Closed-form bounds for a C₂₁H₁₅ radical with four hexagons in the Hubbard model

The molecule is C₂₁H₁₅, with the SMILES [CH2]c1ccc2c(ccc3ccccc32)c1-c1ccccc1. Its 21 carbons, numbered in that order, have one π orbital each, and the 24 bonds are 1–2–…–14, 15–16–…–21, 2–15, 5–14, 6–15, 9–14 and 16–21. The Hamiltonian is H = −t Σ hᵢⱼ + U Σ nᵢ↑nᵢ↓, where hᵢⱼ = Σσ (c†ᵢσ cⱼσ + h.c.) hops along a bond. Here t = 1 and U = 12, so energies are in units of t.

We bracket E₀, the lowest energy of this finite lattice model with 21 π electrons, from the bond graph and its spectrum. Working figures are rounded, while bounds come from interval arithmetic.

Bounds are rounded outwards (lower ones down, upper ones up), and working figures to the nearest. Gaps and percentages come from the printed bounds, and a percentage after “at least” is rounded down.

The graph is bipartite, with the 11 atoms 1, 3, 5, 7, 9, 11, 13, 15, 17, 19 and 21 on one sublattice and 10 on the other, so by Lieb's theorem the ground state has spin 1/2. Its adjacency matrix A has one zero eigenvalue, and the others are ±x, where y = x² solves y¹⁰ − 24y⁹ + 242y⁸ − … + 211 = 0. So x = 2.50541, 2.19887, 1.91907, 1.56716, 1.45583, 1.25543, 1 (twice), 0.86284 and 0.55594. Dropping the repulsion gives E₀ ≥ −2Σx ≥ −28.642.

At half filling the repulsion equals 6Σ(nᵢ − 1)². Give each atom all of its repulsion and half of each hop. Its d neighbours act as one orbital with hopping √d/2, so that star's lowest energy is 3 − √(9 + d). With one of degree 1, 13 of degree 2 and seven of degree 3, E₀ ≥ −0.1623 − 13×0.3167 − 7×0.4642 = −7.5288.

Langer and Mattis's bound splits H − 63 by spin, into two copies of Tσ + 3Σsᵢ(nᵢσ − ½), where Tσ is one spin's hopping and sᵢ = 2nᵢ,−σ − 1 = ±1 is conserved. With s the diagonal matrix of those signs, each is at least −½tr√(A² + 9 − 3(As + sA)). Changing sign on one sublattice reverses only the last term, so by concavity it can be dropped:
E₀ ≥ 63 − tr√(A² + 9) ≈ 63 − 2(3.9086 + 3.7195 + 3.5613 + 3.3847 + 3.3346 + 3.2521 + 2×3.1623 + 3.1216 + 3.0511) − 3 = −7.3162, and the certified bound is E₀ ≥ −7.317.

Counting closed walks avoids the eigenvalues. From tr A² = 48, Jensen's inequality gives E₀ ≥ 63 − 21√(16/7 + 9) ≥ −7.548. The graph has 24 bonds, 34 two-bond paths, 49 three-bond paths, seven three-armed stars and four 6-cycles, so tr A⁴ = 2×24 + 4×34 = 184 and tr A⁶ = 2×24 + 12×34 + 6×49 + 12×7 + 12×4 = 882. The Gauss rule with these moments of y = x² has nodes at the roots of 156y² − 969y + 848, 1.054 and 5.158, with weights 14.697 and 6.303. It can only overestimate √(y + 9), whose fourth derivative is negative, so E₀ ≥ −7.318, which recovers 99.6% of the 0.231 that Jensen lost.

For upper bounds, let the two spins fill the negative levels of −A with opposite staggered potentials ±Δ. At Δ = 5.8, with ω = √(x² + Δ²), each eigenvalue ±x contributes −x²/ω to the hopping energy and Δ/ω to the total staggered moment.

x | eigenvalues | ω | x²/ω | Δ/ω
2.50541 | 2 | 6.31800 | 0.99352 | 0.91801
2.19887 | 2 | 6.20282 | 0.77949 | 0.93506
1.91907 | 2 | 6.10924 | 0.60283 | 0.94938
1.56716 | 2 | 6.00799 | 0.40879 | 0.96538
1.45583 | 2 | 5.97992 | 0.35443 | 0.96991
1.25543 | 2 | 5.93432 | 0.26559 | 0.97737
1.00000 | 4 | 5.88558 | 0.16991 | 0.98546
0.86284 | 2 | 5.86383 | 0.12696 | 0.98911
0.55594 | 2 | 5.82658 | 0.05304 | 0.99544
0.00000 | 1 | 5.80000 | 0.00000 | 1.00000

The hopping energy is −7.84894, and the moment per atom is m = 0.968627. Each atom's double occupancy is (1 − mᵢ²)/4, and uneven moments only lower the total, so this spin-density wave's repulsion is at most 63(1 − m²) ≈ 3.89099, and E₀ ≤ −3.957. A self-consistent unrestricted determinant reaches −3.961, with |n↑ − n↓| = 0.99 (1), 0.97 (3, 4, 7, 8, 10, 11, 12, 13, 17, 18, 19, 20, 21) and 0.96 (2, 5, 6, 9, 14, 15, 16) on the atoms in brackets.

A product of singlets puts the six-electron ground state on the hexagons {2, 3, 4, 5, 6, 15}, {9, 10, 11, 12, 13, 14} and {16, 17, 18, 19, 20, 21} (at most −1.3998 each) and the two-electron one on 7–8 (6 − √40 = −0.3246), and leaves one electron on atom 1. The other five bonds average to zero, so E₀ ≤ −4.523.

With the product of singlets, −7.317 ≤ E₀ ≤ −4.523, a gap of 62% of that state's binding energy from separate atoms. A matrix-product state of bond dimension 200 reaches −5.188, so at least 23% of that gap is on the upper side. Redoing the closed-form constructions at other U gives:

U | E₀ ≥ | ≤ spin-density wave | ≤ product of singlets | gap to the best of these
0.5 | −26.273 | −26.022 | −23.591 | 0.96%
1 | −24.160 | −23.410 | −21.364 | 3.2%
2 | −20.620 | −18.255 | −17.464 | 13%
4 | −15.602 | −11.025 | −11.834 | 32%
8 | −10.105 | −5.861 | −6.616 | 53%
16 | −5.686 | −2.982 | −3.427 | 66%